Free energy of a spin-1 Heisenberg cluster of five sites

Quantum spins a, b, c, d, e of size 1 have H = ΣJ S·S′ = 2 (a·b + c·d) + a·e + b·e + c·e + d·e. With ħ and Boltzmann's constant 1, bound F = −T ln Z at T = 2.

Bounds are rounded outwards (lower ones down, upper ones up), and the gaps between them come from the printed numbers.

There are 3⁵ = 243 states. With X = S(S + 1) = 2, the means mₙ of Hⁿ over them are m₁ = 0, m₂ = ΣJ²XX′/3 = (2×4×2² + 4×2²)/3 = 16 and, with two triangles, abe and cde, m₃ = (2/3)ΣΠ(JX) − ΣJ³XX′/6 = (2/3)(2×16) − 80/6 = 8. Exact integer traces give the next ones as 5440/9, 19880/27, 805712/27, 1406776/27.

Adding angular momenta, 2 a·b ≥ −4, e·(a + b + c + d) ≥ −5 and 2 c·d ≥ −4, so H ≥ −13. Parallel spins give the ceiling 8.

Z/243 is the mean over the spectrum of φ(x) = exp(−(1/2)x), whose derivatives alternate in sign. A Gauss, Radau or Lobatto rule replaces the spectrum by a few weighted nodes with the same first K moments. It fixes none, one or both of those two ends as nodes, and the others are the roots of an orthogonal polynomial. By Hermite's remainder it overestimates Z if it has a node at −13, and otherwise underestimates it.
K = 2: Radau gives (16/185) φ(−13) + (169/185) φ(16/13) ≈ 57.53 + 0.49, so F ≥ −19.108.
   Radau gives (4/5) φ(−2) + (1/5) φ(8) ≈ 2.175 + 0.004, so F ≤ −12.543.
K = 3: Lobatto gives (2/63) φ(−13) + (22/27) φ(−1) + (29/189) φ(8) ≈ 21.12 + 1.34 + 0.003, so F ≥ −17.210.
   Gauss, from the roots of 2x² − x − 32, gives 0.5312 φ((1 − √257)/4) + 0.4688 φ((1 + √257)/4) ≈ 3.477 + 0.056, so F ≤ −13.510.
K = 4: Radau, from the roots of 2871x² − 6473x − 39736, gives 0.011707 φ(−13) + 0.6179 φ(−2.760) + 0.3704 φ(5.015) ≈ 7.787 + 2.456 + 0.030, so F ≥ −15.646.
   Radau, from the roots of 99x² + 338x − 809, gives 0.3338 φ(−5.037) + 0.5720 φ(1.622) + (775/8231) φ(8) ≈ 4.142 + 0.254 + 0.002, so F ≤ −13.948.
K = 5: Lobatto, from the roots of 25938x² + 53097x − 247417, gives 0.003920 φ(−13) + 0.4079 φ(−4.277) + 0.5043 φ(2.230) + 0.08386 φ(8) ≈ 2.607 + 3.462 + 0.165 + 0.002, so F ≥ −14.647.
   Gauss, from the roots of x³ − 0.8886x² − 37.33x + 6.218, gives 0.2347 φ(−5.769) + 0.5714 φ(0.1660) + 0.1939 φ(6.492) ≈ 4.200 + 0.526 + 0.008, so F ≤ −14.095.
K = 6: Radau, from the roots of x³ − 2.55324x² − 33.5804x + 29.2570, gives 0.0016622 φ(−13) + 0.298443 φ(−5.12055) + 0.5391 φ(0.8355) + 0.1608 φ(6.838) ≈ 1.1056 + 3.8617 + 0.3550 + 0.0053, so F ≥ −14.332.
   Radau, from the roots of x³ + 4.349436x² − 19.45007x − 36.58614, gives 0.150004 φ(−6.47974) + 0.469213 φ(−1.53884) + 0.3122 φ(3.669) + 0.06855 φ(8) ≈ 3.82966 + 1.01280 + 0.04986 + 0.00126, so F ≤ −14.161.

Twenty traces took 0.02 s. Gaps are relative to −T ln 243 − F, which is 3.20 at the last row's midpoint, and K = 11 is skipped.
K | F ≥ | F ≤ | gap
6 | −14.332 | −14.161 | 5.3%
7 | −14.217 | −14.178 | 1.2%
8 | −14.1913 | −14.1831 | 0.26%
9 | −14.1857 | −14.1841 | 0.050%
10 | −14.18464 | −14.18436 | 0.0088%
12 | −14.1844011 | −14.1843955 | 0.00018%
13 | −14.18439699 | −14.18439631 | 2.1×10⁻⁵%
For the lower bound at K = 6, the bond-by-bond floor −16 gives −14.475, and the floor −8.01 from a certified diagonalization gives −14.206.

The susceptibility has χT = tr M²e^(−H/T)/Z, with M = ΣSᶻ. The same rules bound that trace, on the spectrum weighted by M², and it is divided by the opposite bound on Z. The mean of M² over all states is ΣX/3 = 10/3, that of M²H is (2/9)ΣJXX′ = 64/9, and higher powers of H give 1744/27, 8944/27, 236816/81, 1536176/81. With K = 12:
T | F ≥ | F ≤ | χT ≥ | χT ≤
8 | −44.912 | −44.911 | 2.540 | 2.541
4 | −23.807 | −23.806 | 1.945 | 1.946
2 | −14.185 | −14.184 | 1.223 | 1.224
1 | −10.315 | −10.310 | 0.674 | 0.682
1/2 | −9.56 | −8.90 | 0.12 | 3.59